The 1sσ level of NHe⁸⁺ at R = 0.6 bohr

An electron in ℝ³ has H = −½Δ − 7/r_A − 2/r_B in atomic units, with A and B fixed 0.6 apart. In ξ = (r_A+r_B)/0.6 and η = (r_B−r_A)/0.6, 1sσ has axial angular momentum m = 0, no node in ξ and no node in η. We enclose the 1sσ eigenvalue E.

Bounds are rounded outwards (lower ones down, upper ones up). Gaps and percentages come from the printed numbers, unless stated otherwise.

At R = 0 the level is the 1s state of charge 9, at −81/2. At large R, 1sσ becomes A's n = 1 parabolic state with n₁ = 0, n₂ = 0, at −49/2. The multipole series −49/2 − 2/R estimates −27.833, without proof.

With E = −(50/9)p², 2r_Ar_B(H−E) splits into
X = −∂(ξ²−1)∂ + p²(ξ²−1) − 5.4ξ on ξ > 1 and Y = −∂(1−η²)∂ + p²(1−η²) − 3η on |η| < 1.
Let α be X's lowest eigenvalue, and β Y's lowest. Both grow with p, and they cancel at the p of 1sσ. So any p and λ with α ≥ λ ≥ −β prove E ≥ −(50/9)p², and the reverse inequalities prove the reverse.

For a lower bound take p = 2.25 and λ = −1.13, and put ν = 5.4/2p = 6/5 and x = 4.5(ξ−1). Expand in Laguerre functions, f = e^(−x/2) Σ cₖLₖ(x). X is the diagonal 9(k+1/2) − ν(ν−1) − 5.4, plus D†D with D = x d/dx + x/2 − 1/5. D†D is a sum of squares that link neighbouring k. Dropping the squares that reach k ≥ 2 can only lower X + 1.13. It leaves a diagonal tail ≥ 17.9 and this form, exact in the proof and rounded here:
−0.01c₀² + 8.99c₁² + (0.2c₀ + c₁)².
Gaussian elimination, here and below on the exact form, gives the pivots 0.0300 (c₀), 8.66 (c₁). Each negative one counts an eigenvalue under λ, and with no negative pivot, α ≥ −1.13.

On series Σ (2l+1)uₗPₗ(η) of Legendre polynomials, Y − 1.13 has the form Σ [(2l+1)(l²+l−4.13)uₗ² + 3(l+1)(uₗ−uₗ₊₁)² + 5.0625(l+1)(l+2)(uₗ−uₗ₊₂)²/(2l+3)]. Dropping the squares that reach l ≥ 6 leaves a tail ≥ 37.87 and this symmetric 6×6 band matrix:
l | diagonal | to l+1 | to l+2 | pivot
0 | 2.245 | −3 | −3.375 | 2.25
1 | 8.685 | −6 | −6.075 | 4.68
2 | 36.40 | −9 | −8.679 | 7.71
3 | 93.42 | −12 | −11.25 | 18.9
4 | 178.5 | −15 | – | 94.4
5 | 310.8 | – | – | 289
With no negative pivot, β ≥ 1.13 and E ≥ −(50/9)(2.25)² ≥ −28.13.

For an upper bound keep every square, but set the coefficients with k ≥ 2 or l ≥ 6 to zero, which can only raise α and β. At p = 2.23, λ = −1.15 and ν = 270/223, X + 1.15 gives
−0.04518c₀² + 8.875c₁² + (0.2108c₀ + c₁)² + (−0.7892c₁)²,
which is about −0.00074 at (c₀, c₁) = (1, 0), so α < −1.15. Y − 1.15 gives Σ [(2l+1)(l²+l−4.15)uₗ² + 3(l+1)(uₗ−uₗ₊₁)² + 4.9729(l+1)(l+2)(uₗ−uₗ₊₂)²/(2l+3)], which is about −5.8 at (u₀, u₁, u₂, u₃, u₄, u₅) = (15, 8, 3, 1, 0, 0). So β < 1.15 and E < −27.62.

Keeping N Laguerre and L Legendre terms, and tuning p, gives these bounds on E. The spreads are the distances between the two bounds on α, and on β, at the true p.
N | L | α spread | β spread | lower | upper | gap/(−E) | time
0 | 0 | – | – | −92.9 | none | – | 5 ms
2 | 2 | 0.0003 | 4 | −66.5 | −24.1 | 152% | 7 ms
2 | 4 | 0.0003 | 0.2 | −29.4 | −27.7 | 6.1% | 6 ms
2 | 6 | 0.0003 | 0.001 | −27.8744 | −27.8658 | 0.031% | 6 ms
3 | 8 | 6×10⁻⁶ | 1×10⁻⁶ | −27.866339 | −27.866296 | 0.00015% | 5 ms
4 | 10 | 2×10⁻⁷ | 5×10⁻¹⁰ | −27.8663044 | −27.8663029 | 5.4×10⁻⁶% | 6 ms
The first row, with no squares, solves 2p + 2.7/p − 7.29/p² = 8.4. With long cuts but one whole group of squares omitted, the bound is −56.0 without p²(1−η²) (101% too low), −34.6 without 3(1−η) (24% too low) and −28.09 without D†D (0.80% too low). The estimate −27.833 was 0.12% too high.

Uncertified, the eigenfunctions of X and Y for 1sσ have ⟨ξ⟩ = 1.232, ⟨ξ²⟩ = 1.572, ⟨η⟩ = 0.749 and ⟨η²⟩ = 0.626. So ⟨1/r_A⟩ = (10/3)(1.232 + 0.749)/(1.572 − 0.626) = 6.98, ⟨1/r_B⟩ = (10/3)(1.232 − 0.749)/(1.572 − 0.626) = 1.70. Their unrounded values give ⟨−½Δ⟩ = 24.4 and, by the virial theorem, dE/dR = 5.7.

Changing the number of η nodes from 0, cuts that reach a gap of 0.01% before rounding give:
level | ξ, η nodes | p | N | L | E
1sσ | 0, 0 | 2.2 | 2 | 7 | [−27.868, −27.866]
2pσ | 0, 1 | 1.4 | 2 | 6 | [−11.075, −11.073]
3dσ | 0, 2 | 0.94 | 3 | 7 | [−4.8882, −4.8880]
4fσ | 0, 3 | 0.68 | 4 | 7 | [−2.5747, −2.5746]
5gσ | 0, 4 | 0.54 | 5 | 8 | [−1.6297, −1.6296]